15 repelling beads joined by 14 springs into a star with arms of 1, 1, 3, 3, 3 and 3 springs

Classical beads a to o move in a plane. Each of the springs ab, bc, cd, de, df, dg, dj, dm, gh, hi, jk, kl, mn, no has the energy r²/2, and each of the 105 pairs of beads adds −ln r, r being their distance. Springs can cross. Enclose the lowest energy E₀.

Bounds are rounded outwards (lower ones down, upper ones up), the best c down, and energies in other dimensions up. Unless stated otherwise, gaps come from the printed bounds.

For any w > 0, −ln r ≥ m(w) − wr²/2 with m = (1 + ln w)/2, and equality at w = 1/r². Giving each pair a weight w leaves Σ m(w) plus a quadratic form in the positions, with the matrix Ω = L − L(w), where L is the springs' graph Laplacian and L(w) that of the weights. So Ω ⪰ 0 proves E₀ ≥ Σ m(w).

Equal weights. The degrees are 1, 2, 2, 6, 1, 1, 2, 2, 1, 2, 2, 1, 2, 2, 1, and det(λ − L) = λ(λ − 1)(λ − 3)(λ³ − 5λ² + 6λ − 1)³(λ³ − 9λ² + 14λ − 5). Its lowest nonzero root, 0.1981, must cover the eigenvalue 15w of L(w), so w = 0.0132 (rounded down) and E₀ ≥ −174.70.

Paths. There are 14, 23, 24, 26, 12, 6 pairs at graph distances D = 1, 2, 3, 4, 5, 6. Try w = c/D². By Cauchy–Schwarz a pair's r² is at most D times the sum of r² along a shortest path, so it loads each spring there by c/D, shared equally among such paths. The loads, divided by c, are
cd dg dj dm: 1 + 6/2 + 9/3 + 11/4 + 6/5 + 3/6 = 11.45
bc gh jk mn: 1 + 2/2 + 6/3 + 8/4 + 6/5 + 3/6 = 7.7
de df: 1 + 5/2 + 4/3 + 4/4 = 5.8333
ab hi kl no: 1 + 1/2 + 1/3 + 5/4 + 3/5 + 3/6 = 4.1833
Loads up to 1 keep Ω ⪰ 0, so c ≈ 0.08734. The unrounded c gives m ≈ −0.7190, −1.4121, −1.8176, −2.1053, −2.3284, −2.5108 and E₀ ≥ −183.92. Testing Ω directly allows c = 0.1465, for −156.76.

Free weights. E is convex in the Gram matrix of the beads, so its minimum in 14 dimensions is easy to find, and its unrounded distances give the best w, here rounded down.
pairs | D | r | w | m | r in 2D
ab hi kl no | 1 | 1.796 | 0.31 | −0.0856 | 1.80
bc gh jk mn | 1 | 2.779 | 0.129 | −0.5240 | 2.79
cd dg dj dm | 1 | 3.752 | 0.071 | −0.8225 | 3.79
de df | 1 | 1.564 | 0.409 | 0.0530 | 1.26
ac gi jl mo | 2 | 4.575 | 0.0477 | −1.0214 | 4.60
bd dh dk dn | 2 | 6.531 | 0.0234 | −1.3775 | 6.59
ce cf eg ej em fg fj fm | 2 | 4.065 | 0.0605 | −0.9026 | 3.07–4.75
cg cj cm gj gm jm | 2 | 6.127 | 0.0266 | −1.3134 | 5.22–7.59
ef | 2 | 3.127 | 0.102 | −0.6414 | 2.52
ad di dl do | 3 | 8.327 | 0.0144 | −1.6203 | 8.39
be bf eh ek en fh fk fn | 3 | 6.716 | 0.0221 | −1.4061 | 5.79–7.52
bg bj bm ch ck cn gk gn hj hm jn km | 3 | 8.548 | 0.0136 | −1.6488 | 7.45–10.38
ae af ei el eo fi fl fo | 4 | 8.473 | 0.0139 | −1.6379 | 7.57–9.31
ag aj am ci cl co gl go ij im jo lm | 4 | 10.210 | 0.00959 | −1.8235 | 9.05–12.19
bh bk bn hk hn kn | 4 | 10.666 | 0.00879 | −1.8671 | 9.12–13.18
ah ak an bi bl bo hl ho ik in ko ln | 5 | 12.176 | 0.00674 | −1.9998 | 10.46–14.98
ai al ao il io lo | 6 | 13.598 | 0.0054 | −2.1107 | 11.63–16.78
Ω has the diagonal 0.535, 1.406, 1.482, 4.747, 0.103, 0.103, 1.482, 1.406, 0.535, 1.482, 1.406, 0.535, 1.482, 1.406, 0.535, and exact elimination finds only the positive pivots 0.535, 0.516, 0.208, 1.15, 0.02, 0.002, 1.04, 0.805, 0.001, 0.830, 0.757, 0.001, 0.202, 0.02. So E₀ ≥ −151.33. Weights of 14 digits (0.02 s) give −151.24, and with the best of 150 descents in 2D,
−151.24 ≤ E₀ ≤ −149.16.

Relative to the spring energy, which the virial theorem fixes at 52.5, the gap is 49% with equal weights, 66% with paths, 14% with the best c and 4.0% with free weights. The relaxed optimum spans 4 dimensions (numerically), with Σx² = 168, 168, 168, 4.89 along its principal axes. The trial has Σx² = 267, 249. Of the gap, from unrounded values, 0.1% is the quadratic form Ω, and the tangents lose 99.9%, led by the rows of ce (18.1%), ah (15.9%) and bg (13.5%). The best energies found in 1D (−124.33) and in 3D (−150.77) obey the same bound.